Stark shift of methyl nitrate at 100 kV/cm

Treat methyl nitrate (SMILES CO[N+](=O)[O-]), with the dihedral O–N–O–C near 0°, as a rigid rotor with principal axes a, b and c, ignoring nuclear spin and any torsion or inversion (whose tunnelling can average away a component of a real dipole). Its calculated dipole (B3LYP/def2-SVPD) is 3.21 D along the a axis and 0.2 D along the b axis. With no angular momentum about the field, a state is a function of the field's direction n = (x, y, z) in the frame (a, b, c). In GHz, with its rounded rotational constants, a coupling of 0.5034 per D·kV/cm and L = −i n×∇ on the unit sphere,

H = 11.9 L_x² + 4.7 L_y² + 3.44 L_z² − 162x − 10y.

Bound its lowest eigenvalue E, and how well 100 kV/cm orients the dipole. All claims are about this model, not about experiment.

Bounds, including derived ones and any figure marked "at least", are rounded outwards (lower ones down, upper ones up), and the field term's minimum is rounded down. Gaps and percentages come from the printed bounds.

The field term alone gives E ≥ −162.309. To use the kinetic energy, take Barta's bound E ≥ min Hψ/ψ with ψ = exp(k·n). The linear part of this local energy is (8.14k_x − 162)x + (15.34k_y − 10)y, when k_z = 0, and the rest is −11.9(n×k)_x² − 4.7(n×k)_y² − 3.44(n×k)_z². Cancelling the linear part, with k ≈ (19.9, 0.652, 0), proves E ≥ −1867, worse than before. The better choice k = (3.9, 0.2, 0) has

Hψ/ψ ≈ −130.254x − 6.932y − 0.138x² + 5.366xy − 52.322y² − 71.963z².

Add 71.97(x² + y² + z² − 1), which is zero, and complete the squares:

71.83(x + 0.03735y − 0.9067)² + 19.55(y − 0.05286)² + 0.007z² − 131.072.

Done in exact fractions, this gives E ≥ −131.08.

From above, k = (4.5, 0.23, 0) has |⟨n⟩| = coth 2|k| − 1/(2|k|) = 0.88903377, with |k| = 4.5058739, and energy (0.88903377/4.5058739)(4.07·4.5² + 7.67·0.23² − 162·4.5 − 10·0.23). Hence E ≤ −127.948.

For a convergent ladder, keep the spherical harmonics up to J, and within the rest replace the field term by its minimum, about −162.309. That lowers H and leaves only shell J + 1 coupled; higher shells lie above 3.44(J + 2)(J + 3) − 162.309. At J = 0 the coupled levels solve E = −162²/[3(−154.2 − E)] − 10²/[3(−147.0 − E)], the rest of shell 1 lies at −145.7, and the bound is the least of all these.

J | lower | Ritz (upper) | gap/|E| | time
0 | −199 | 0 | 155% | 5 ms
1 | −186 | −89 | 76% | 6 ms
2 | −166 | −116 | 39% | 6 ms
3 | −142 | −125 | 13% | 6 ms
4 | −129.4 | −127.5 | 1.5% | 8 ms
5 | −128.11 | −127.97 | 0.11% | 10 ms
6 | −128.0360 | −128.0281 | 0.0062% | 10 ms
7 | −128.03240 | −128.03204 | 0.00028% | 20 ms
8 | −128.03227 | −128.03225 | 1.6×10⁻⁵% | 20 ms

So the exponentials miss E by 2.4% from below and 0.066% from above, and the ladder passes them at J = 4 and J = 5. Second-order perturbation theory, −(162²/8.14 + 10²/15.34)/3 = −1077, is too low by at least 940. Harmonic libration about the field, with quanta 33.42 and 39.17, gives half their sum less 162.309, or −126, too high by at least 2.0. Taken alone, the dipole along a gives [−127.81, −127.80] and the dipole along b gives [−1.9965, −1.9964]; their sum is too low by at least 1.7.

E is concave in the field, and its slope against the relative field is −√(162² + 10²)⟨cos⟩, for the angle between dipole and field. At 99 and 101 kV/cm it is at least −126.59139 and −129.47406, against at most −128.03225 midway. So (−126.59139 + 128.03225)/0.01 ≤ √(162² + 10²)⟨cos⟩ ≤ (−128.03225 + 129.47406)/0.01, and for methyl nitrate ⟨cos⟩ lies in [0.88773, 0.88832]. The last Ritz state has ⟨n⟩ = (0.887, 0.046, 0), uncertified, for a dipole along (0.998, 0.062, 0). The next eigenvalue of this H, 8.14 above E without a field, lies in [−86.56299, −86.56271] by the last row's matrices, which is 41.4692 to 41.4696 above it.

Gaps and ratios use the printed bounds unless stated. Intermediate decimals and uncertified values are each rounded from full precision. The comparisons with E use the table's best bounds, which are tighter than the worked exponentials'.